The terms of spin 1/2 of f¹¹ with a reversed quadrupole force: a test of Hund's first rule by pair counting

Eleven electrons occupy the 14 states of one l = 3 shell, without spin–orbit coupling. They interact with the Slater–Condon parameters F₂ = −10, F₄ = 9 and F₆ = 1 (F₂ = F²/225, F₄ = F⁴/1089, F₆ = F⁶/7361.64, and F⁰ is dropped). Bound E, the lowest of the twelve terms of spin 1/2, and compare it with the term that Hund's rules pick.

After allowing for any numerical error, bounds are rounded outwards (lower ones down, upper ones up). Gaps and percentages come from the printed numbers.

H = Σ V_λ n_λ, where n_λ counts the pairs of orbital angular momentum λ, and the V_λ for λ = 0, 1, … are
¹S: 60 F₂ + 198 F₄ + 1716 F₆ = 2898
³P: 45 F₂ + 33 F₄ − 1287 F₆ = −1440
¹D: 19 F₂ − 99 F₄ + 715 F₆ = −366
³F: −10 F₂ − 33 F₄ − 286 F₆ = −483
¹G: −30 F₂ + 97 F₄ + 78 F₆ = 1251
³H: −25 F₂ − 51 F₄ − 13 F₆ = −222
¹I: 25 F₂ + 9 F₄ + F₆ = −168
Hund's term ⁴I occurs once and contains the determinant with m = 3, …, −3 up and m = 3, 2, 1, 0 down. That has n₀ = 4/7, n₁ = 36/7, n₂ = 20/7, n₃ = 38/3, n₄ = 36/7, n₅ = 445/21 and n₆ = 52/7, so E(⁴I) = −12432. Likewise m = 3, 2, 1, 0, −1, −2 up and m = 3, 2, 1, 0, −1 down is a ²L state with n₀ = 4/7, n₁ = 36/7, n₂ = 20/7, n₃ = 12, n₄ = 36/7, n₅ = 285/14 and n₆ = 125/14, so E ≤ −12177.

Minimizing ⟨H⟩ over mean n_λ ≥ 0, under conditions that every state obeys, bounds E from below. Of the 55 pairs, spin 1/2 makes Y = n₁ + n₃ + n₅ = S(S + 1)/2 + 3·11·9/8 = 75/2 triplets. So E ≥ −60405, at n₁ = 75/2 and n₂ = 35/2. The squares of the charge and spin multipoles of rank k ≤ 6 can't be negative: G_k = 11 + 2 Σ R_k n_λ ≥ 0 and G′_k = 33 + 2 (Σ_(λ odd) − 3 Σ_(λ even)) R_k n_λ ≥ 0, with the 6j symbol R_k = 7(−1)^λ{3 3 λ; 3 3 k}. The three holes form pairs too. In a channel of w = 2λ + 1 (singlet) or 3(2λ + 1) (triplet) states, reordering the operators counts h_λ = n_λ + w(1 − 2·11/14) ≥ 0 of them, so n₀ ≥ 4/7, n₁ ≥ 36/7, n₂ ≥ 20/7, n₃ ≥ 12, n₄ ≥ 36/7, n₅ ≥ 132/7 and n₆ ≥ 52/7. With v particles unpaired (the seniority), the quasi-spin Casimir gives n₀ = (11 − v)(5 − v)/28. The levels divide into 1 with v = 1 and 11 with v = 3, so n₀ ≤ 10/7.

Each step imposes the violated condition that raises the bound most. Only the closest runners-up are named, and bounds come from the unrounded minima.
1. G₆ = 11 + (1716 n₀ − 1287 n₁ + 715 n₂ − 286 n₃ + 78 n₄ − 13 n₅ + n₆)/858 is −92/3 there. Imposing G₆ ≥ 0 gives E ≥ −35250, at n₁ = 157/14, n₂ = 35/2 and n₃ = 184/7. In its place, n₅ ≥ 132/7 would give −37437, G′₆ (which was −67) would give −37819 and G₁ (which was −84) would give −40497.
2. Imposing n₄ ≥ 36/7 gives E ≥ −23802, at n₁ ≈ 7.94, n₂ = 173/14, n₃ ≈ 29.56 and n₄ = 36/7. In its place, G′₆ (which was −36) would give −25638, G₁ (which was −62) would give −27930 and G₄ (which was −12) would give −27999.
3. Imposing n₆ ≥ 52/7 gives E ≥ −17260, at n₁ = 37/14, n₂ = 69/14, n₃ = 244/7, n₄ = 36/7 and n₆ = 52/7. In its place, G′₆ (which was −21) would give −18230.
4. Imposing n₀ ≥ 4/7 gives E ≥ −15942, at n₀ = 4/7, n₁ = 45/14, n₂ = 61/14, n₃ = 240/7, n₄ = 36/7 and n₆ = 52/7. In its place, n₁ ≥ 36/7 would give no gain.
5. Imposing n₁ ≥ 36/7 gains nothing, but moves the minimum to n₀ = 4/7, n₁ = 36/7, n₂ = 61/14, n₃ = 177/7, n₄ = 36/7, n₅ = 99/14 and n₆ = 52/7.
6. Imposing n₅ ≥ 132/7 gains nothing, but moves the minimum to n₀ = 4/7, n₁ = 117/14, n₂ = 61/14, n₃ = 72/7, n₄ = 36/7, n₅ = 132/7 and n₆ = 52/7.
7. Imposing n₃ ≥ 12 gives E ≥ −14301, at n₀ = 4/7, n₁ = 93/14, n₂ = 61/14, n₃ = 12, n₄ = 36/7, n₅ = 132/7 and n₆ = 52/7. In its place, G₃ (which was −1.4) would give −15258.
8. G₁ = 11 − (12 n₀ + 11 n₁ + 9 n₂ + 6 n₃ + 2 n₄ − 3 n₅ − 9 n₆)/6 is −2 there. Imposing G₁ ≥ 0 gives E ≥ −14169, at n₀ = 4/7, n₁ = 93/14, n₂ = 155/42, n₃ = 12, n₄ = 36/7, n₅ = 132/7 and n₆ = 170/21.
Now all 20 hold. The linear program's multipliers give a certificate, in which no term after the first is negative in this sector. Using Σ n_λ = 55,
H = −14169 + 1540 h₄ + 3297 h₀ + 1064 h₅ + 902 h₃ + 66 G₁ − 1052 (Y − 75/2) ≥ −14169.

The best S = 1/2 vector in 17 determinants, with n_λ ≈ 0.61, 6.48, 3.38, 12.02, 5.23, 19.00, 8.28, gives E ≤ −13686. Its excess of 483 over −14169 comes from the certificate's terms (multiplier times value in the unrounded state), led by 1064·0.144 for h₅ (31.7%), 1540·0.0870 for h₄ (27.7%), 3297·0.0338 for h₀ (23.1%), 66·1.00 for G₁ (13.7%) and 902·0.0197 for h₃ (3.7%). The linear program (2 ms) leaves a gap of 39% of 1254, that vector's distance to ⁴I. For O cubic in the fermion operators, O†O + OO† ≥ 0 has no three-body part. These T1 and T2 conditions (90 ms) don't change the figure.
So −1737 ≤ E − E(⁴I) ≤ −1254. The trial state proves that ⁴I isn't the ground term.

Lower and upper bounds on the lowest term of each spin, measured from ⁴I:
S | how many | linear program | + T1, T2 | at most
3/2 | 5 | −2175 | −1910 | −1565
1/2 | 12 | −1737 | −1737 | −1254
These bounds leave S = 3/2 or 1/2 open for the ground state.